Three quarks of masses 3/2, 5 and 5 with a Coulomb strength of 0.6

In the 3D continuum (ħ = 1), with no exchange symmetry imposed, H = p₁²/3 + p₂²/10 + p₃²/10 + Σ (rᵢⱼ − 0.6/rᵢⱼ). Bound the lowest energy E at zero total momentum.

Final and intermediate bounds are rounded outwards (lower ones down, upper ones up), with their coefficients rounded in the safe direction. Gaps come from the printed numbers.

1. Sharing the kinetic energy. Each of these momenta is conjugate to its pair's separation, and is squared using p₁ + p₂ + p₃ = 0:
k₁₂ = 0.72p₁ − 0.28p₂, k₁₂² = 0.72p₁² + 0.28p₂² − 0.2016p₃²
k₁₃ = 0.72p₁ − 0.28p₃, k₁₃² = 0.72p₁² − 0.2016p₂² + 0.28p₃²
k₂₃ = p₂/2 − p₃/2, k₂₃² = −p₁²/4 + p₂²/2 + p₃²/2
The kinetic energy is at least 0.259k₁₂² + 0.259k₁₃² + 0.159k₂₃², term by term:
p₁²: 0.72·0.259 + 0.72·0.259 − (1/4)·0.159 ≤ 1/3
p₂²: 0.28·0.259 − 0.2016·0.259 + (1/2)·0.159 ≤ 0.1
p₃²: −0.2016·0.259 + 0.28·0.259 + (1/2)·0.159 ≤ 0.1

2. The pairs. H is at least the sum of three pair Hamiltonians, each its ak² plus its potential. If φu > 0 and Q = r(h − ε)(φu)/φ ≥ 0, then h ≥ ε, by Barta's inequality. The polynomial u is the series solution of Q = 0, cut off and rounded down.
As 0.259 ≥ 1/3.87, pairs 12 and 13 are each at least h/3.87, with h = −∇² − 2.322/r + 3.87r.
ε = 1.96, φ = exp(−3.1r): Q = −ru″ − (2 − 6.2r)u′ + (3.878 − 11.57r + 3.87r²)u.
Then u = 1 + 1.939r + 1.328r² gives Q ≥ 0.003242r + 3.0529r² − 7.8611r³ + 5.1393r⁴ ≥ 0, as 7.8611² ≤ 4·3.0529·5.1393.
As 0.159 ≥ 1/6.29, pair 23 is at least h/6.29, with h = −∇² − 3.774/r + 6.29r.
ε = 0.29, φ = exp(−4r): Q = −ru″ − (2 − 8r)u′ + (4.226 − 16.29r + 6.29r²)u.
Then u = 1 + 2.113r + 1.590r² gives Q ≥ 0.003538r + 4.0285r² − 12.611r³ + 10.001r⁴ ≥ 0, as 12.611² ≤ 4·4.0285·10.001.
So E ≥ 1.96/3.87 + 1.96/3.87 + 0.29/6.29 ≥ 1.059.

3. A Gaussian. Take ψ = exp(−(2r₁₂² + 2r₁₃² + 5r₂₃²)/2), and read its coefficients as conductances, with Laplacian
L = [4, −2, −2; −2, 7, −5; −2, −5, 7].
With node 3 grounded, its inverse is [7, 2; 2, 4]/24.
The resistances Rᵢⱼ are 7 (12), 7 (13) and 4 (23), over 24. Each component of rᵢⱼ has the variance Rᵢⱼ/2, so ⟨r⟩ = 2√(R/π) and ⟨1/r⟩ = 2/√(πR), while ⟨pᵢ²⟩ = 3Lᵢᵢ/2. The kinetic energy is (3/4)(4/(3/2) + 7/5 + 7/5) = 4.1, Σ⟨1/r⟩ = 2√(24/π)·(1/√7 + 1/√7 + 1/√4) ≥ 6.9426, and Σ⟨r⟩ = 2(√7 + √7 + √4)/√(24π) ≤ 1.6795.

4. The upper bound. Stretching that state by t gives ⟨H⟩ ≤ 4.1/t² + 1.6795t − 4.1655/t. At t = 1.23, E ≤ 1.390.

Result: 1.059 ≤ E ≤ 1.390. The gap is 12.2% of the trial state's kinetic energy, 4.1/1.23² ≈ 2.71. Exact pair levels, which guided each ε, would give 1.167, and a basis of Gaussians gives 1.234 (both uncertified).

Second case. With no exchange symmetry imposed, H = p₁²/3 + p₂²/10 + p₃²/10 + Σ (rᵢⱼ − 1/rᵢⱼ).

1. Sharing the kinetic energy.
k₁₂ = 3p₁/4 − p₂/4, k₁₂² = 3p₁²/4 + p₂²/4 − 3p₃²/16
k₁₃ = 3p₁/4 − p₃/4, k₁₃² = 3p₁²/4 − 3p₂²/16 + p₃²/4
k₂₃ = p₂/2 − p₃/2, k₂₃² = −p₁²/4 + p₂²/2 + p₃²/2
The kinetic energy is at least 0.25k₁₂² + 0.25k₁₃² + 0.168k₂₃², term by term:
p₁²: (3/4)·0.25 + (3/4)·0.25 − (1/4)·0.168 ≤ 1/3
p₂²: (1/4)·0.25 − (3/16)·0.25 + (1/2)·0.168 ≤ 0.1
p₃²: −(3/16)·0.25 + (1/4)·0.25 + (1/2)·0.168 ≤ 0.1

2. The pairs.
As 0.25 ≥ 1/4, pairs 12 and 13 are each at least h/4, with h = −∇² − 4/r + 4r.
ε = −1.51, φ = exp(−3.6r): Q = −ru″ − (2 − 7.2r)u′ + (3.2 − 11.45r + 4r²)u.
Then u = 1 + 1.6r + 0.865r² gives Q ≥ 0.904r² − 3.505r³ + 3.46r⁴ ≥ 0, as 3.505² ≤ 4·0.904·3.46.
As 0.168 ≥ 1/5.96, pair 23 is at least h/5.96, with h = −∇² − 5.96/r + 5.96r.
ε = −6.21, φ = exp(−4.7r): Q = −ru″ − (2 − 9.4r)u′ + (3.44 − 15.88r + 5.96r²)u.
Then u = 1 + 1.72r + 1.03r² gives Q ≥ 0.0248r + 1.553r² − 6.106r³ + 6.138r⁴ ≥ 0, as 6.106² ≤ 4·1.553·6.138.
So E ≥ −1.51/4 − 1.51/4 − 6.21/5.96 ≥ −1.797.

3. A Gaussian. Take ψ = exp(−(r₁₂² + r₁₃² + 3r₂₃²)/2), and read its coefficients as conductances, with Laplacian
L = [2, −1, −1; −1, 4, −3; −1, −3, 4].
With node 3 grounded, its inverse is [4, 1; 1, 2]/7.
The resistances Rᵢⱼ are 4 (12), 4 (13) and 2 (23), over 7. The kinetic energy is (3/4)(2/(3/2) + 4/5 + 4/5) = 2.2, Σ⟨1/r⟩ = 2√(7/π)·(1/√4 + 1/√4 + 1/√2) ≥ 5.0964, and Σ⟨r⟩ = 2(√4 + √4 + √2)/√(7π) ≤ 2.3091.

4. The upper bound. Stretching that state by t gives ⟨H⟩ ≤ 2.2/t² + 2.3091t − 5.0964/t. At t = 0.7, E ≤ −1.174.

Result: −1.797 ≤ E ≤ −1.174. The gap is 13.9% of the trial state's kinetic energy, 2.2/0.7² ≈ 4.49. Exact pair levels would give −1.732, and a basis of Gaussians gives −1.570 (both uncertified).